Bound states of a network with two attractive vertices and one lead

The wires are AB, AC of length 1; CE of length 2; BC, BD, DF of length 3. A half-infinite lead starts at A. A continuous ψ has the energy ∫ψ′² + Σαψ(vertex)², with α = −1 at E; α = −1/2 at F; α = 0 at A, B and C; α = 1 at D. Count the levels λ = −κ² below the continuum, and bound them.

Bounds on λ and κ are rounded outwards (lower ones down, upper ones up), and for the supersolution κ coth κℓ is rounded down and κ/sinh κℓ up. Percentages come from the printed bounds, and are rounded up.

For given vertex values, named after the vertices, the least energy is approached with ψ linear on the wires and nearly constant on the leads:

2A² + 5B²/3 + 11C²/6 + 5D²/3 − E²/2 − F²/6 − 2AB − 2AC − 2BC/3 − 2BD/3 − CE − 2DF/3
= −(1/2)(E + C)² − (1/6)(F + 2D)² + (7/3)(D − B/7)² + 2(A − B/2 − C/2)² + (47/42)(B − 35C/47)² + (57/47)C².

With two negative squares, there are exactly two negative levels.

Cutting every wire at its midpoint lowers all levels, and forcing ψ = 0 at a vertex's neighbours raises the lowest. Either way, each attractive vertex is left at the centre of a star, whose κ solves one equation.

vertex | cut star | pinned star
E | κ[tanh(κ)] = 1, κ ≤ 1.2 | κ[coth(2κ)] = 1, κ ≥ 0.957
F | κ[tanh(3κ/2)] = 1/2, κ ≤ 0.661 | κ[coth(3κ)] = 1/2, κ ≥ 0.429

So −1.44 ≤ λ₁ ≤ −0.915.

For given vertex values, the least energy plus κ²∫ψ² is a quadratic form. Its matrix Q has the diagonal α + κ×(leads) + Σκ coth κℓ and the off-diagonals −κ/sinh κℓ. At κ = 0.99, (κ coth κℓ, κ/sinh κℓ) is (1.307, 0.854) for ℓ = 1; (1.028, 0.279) for ℓ = 2; (0.995, 0.102) for ℓ = 3. Rounded down and applied to (1, 1, 2, 1, 20, 1), Q gives

A: 3.604×1 − 0.854×(1 + 2) = 1.042
B: 3.297×1 − 0.854×1 − 0.102×(2 + 1) = 2.137
C: 3.330×2 − 0.854×1 − 0.102×1 − 0.279×20 = 0.124
D: 2.990×1 − 0.102×(1 + 1) = 2.786
E: 0.028×20 − 0.279×2 = 0.002
F: 0.495×1 − 0.102×1 = 0.393

Such a positive vector with no negative row (a supersolution) makes Q positive semidefinite, so λ₁ ≥ −0.9801. In general Q has one negative pivot for each level below −κ². Take the pivots from A to F.

At κ = 0.987 they are 3.60, 3.09, 3.09, 2.98, 0.00054, 0.489, and at 0.986 the negative one is E's −0.00042, so −0.9742 ≤ λ₁ ≤ −0.9721.
At κ = 0.47 they are 2.62, 1.78, 1.68, 2.02, −0.472, 0.00014, and at 0.469 the negative ones are E's −0.47 and F's −0.00071, so −0.22090 ≤ λ₂ ≤ −0.21996.

Against those upper bounds, κ² of the deepest cut stars overstates the binding energies by at most 49% and 99%, and the supersolution, with κ set just above the numerical ground state's, overstates the first by at most 0.83%.

With R the inverse of the zero-energy form's matrix, changing one α by −1/Rᵥᵥ makes that form singular, and a level passes through zero.

vertex | α | Rᵥᵥ | the count becomes
A | 0 | 77/57 | 3 for α < −57/77 ≈ −0.740
B | 0 | 77/57 | 3 for α < −57/77 ≈ −0.740
C | 0 | 47/57 | 3 for α < −57/47 ≈ −1.21
D | 1 | 26/57 | 3 for α < −31/26 ≈ −1.19
E | −1 | −67/57 | 1 for α ≥ −10/67 ≈ −0.149
F | −1/2 | −238/57 | 1 for α ≥ −31/119 ≈ −0.261